Dicke model of 2 qubits with a diamagnetic term

N = 2 qubits with Pauli matrices X, Y, Z couple to an untruncated mode through q = a + a† and y = ΣXᵢ/√N. In units of a's quantum,
H = a†a + 0.5ΣZᵢ + 0.1q² + 0.6qy.
Enclose the ground energy E over all spin sectors, and ⟨q²⟩.

Bounds are rounded outwards (lower ones down, upper ones up), and product states' energies are rounded up. Gaps come from the printed numbers.

With |A|² = A†A, a†a = |a − a†|²/4 + q²/4 − 1/2, so the commuting coordinates x = (q, y) have the potential xᵀKx/4, with K = [1.4, 1.2; 1.2, 0]. The qubits' splitting is Δ = 1. If their total spin were an oscillator (Holstein–Primakoff), the squared frequencies would be the eigenvalues of diag(1, 1)(K + diag(0, 1)), so z² − 2.4z − 0.04 = 0 and z ≈ −0.0166, 2.42. A negative root means that ⟨X⟩ = 0 is unstable at large N, so there is no estimate. A product state with ⟨X⟩ = 0.234, and each mode in its best Gaussian state, gives E ≤ −0.908. Ritz's method on 243 permutation-symmetric states about ⟨X⟩ = 0 gives E ≤ −1.079, a gain of C ≈ 0.171.

From below, subtract |A|²/4 for one operator A on each mode and each qubit, as if the ground state were a Gaussian in x.
For a: A = (a − a†) + 1.05q + 0.65y. Its commutator leaves (1.05 − 1)/2 = 0.025.
For a qubit: A = −icY + 1.17(X − y/√2) + (0.53q + 0.97y)/√2. Its own X has the weight 1.17 + (0.97 − 1.17)/2 = 1.07, so c = 1/1.07 ≈ 0.93458 makes the commutator supply 0.5Z. In the sum over the group, Σ(X − y/√N)² = N − y² and its cross terms cancel, so the group costs 2(c² + 1.17²)/4 ≤ 1.122.
Let W's rows be the linear forms in x that end each A. What is left of K is
K + diag(0, 1.17²) − WᵀW = [0.0166, 0.0034; 0.0034, 0.0055].
That is positive semidefinite, with the nonzero pivots 0.017, 0.0048, so E ≥ 0.025 − 1.122 = −1.097.

With more digits, and with parts of W left out:
restriction | lower bound | gap/C | time
no x in the mode's A (adiabatic) | −1.501 | 2.5 | 10 ms
W diagonal | −1.605 | 3.1 | 10 ms
no q in the qubits' A | −1.199 | 0.70 | 10 ms
no y in the mode's A | −1.251 | 1.0 | 10 ms
no restriction | −1.090 | 0.064 | 10 ms

Re-optimized squares give H + 0.05q² ≥ −1.025 and H − 0.05q² ≥ −1.17. Subtracting E ≤ −1.079 and dividing shows 1.08 ≤ ⟨q²⟩ ≤ 1.82 in the ground state, where a's vacuum has 1.

With one thing changed, and C taken afresh in each row:
change | product state's ⟨X⟩ | its energy | oscillator estimate | E | gap/C
mode–qubit couplings × 0.25 | 0 | −0.908392 | −0.917283 | [−0.917223, −0.917205] | 0.0020
× 0.5 | 0 | −0.90839 | −0.94648 | [−0.94528, −0.94493] | 0.0096
× 0.75 | 0 | −0.9083 | −1.0080 | [−0.9983, −0.9959] | 0.027
× 1.5 | 0.902 | −1.281 | unstable | [−1.492, −1.414] | 0.59
× 2 | 0.97 | −2.087 | unstable | [−2.251, −2.123] | 3.6
each N × 4 | 0.234 | −3.909 | unstable | [−4.139, −4.124] | 0.070
each N × 20 | 0.234 | −19.916 | unstable | [−20.190, −20.171] | 0.075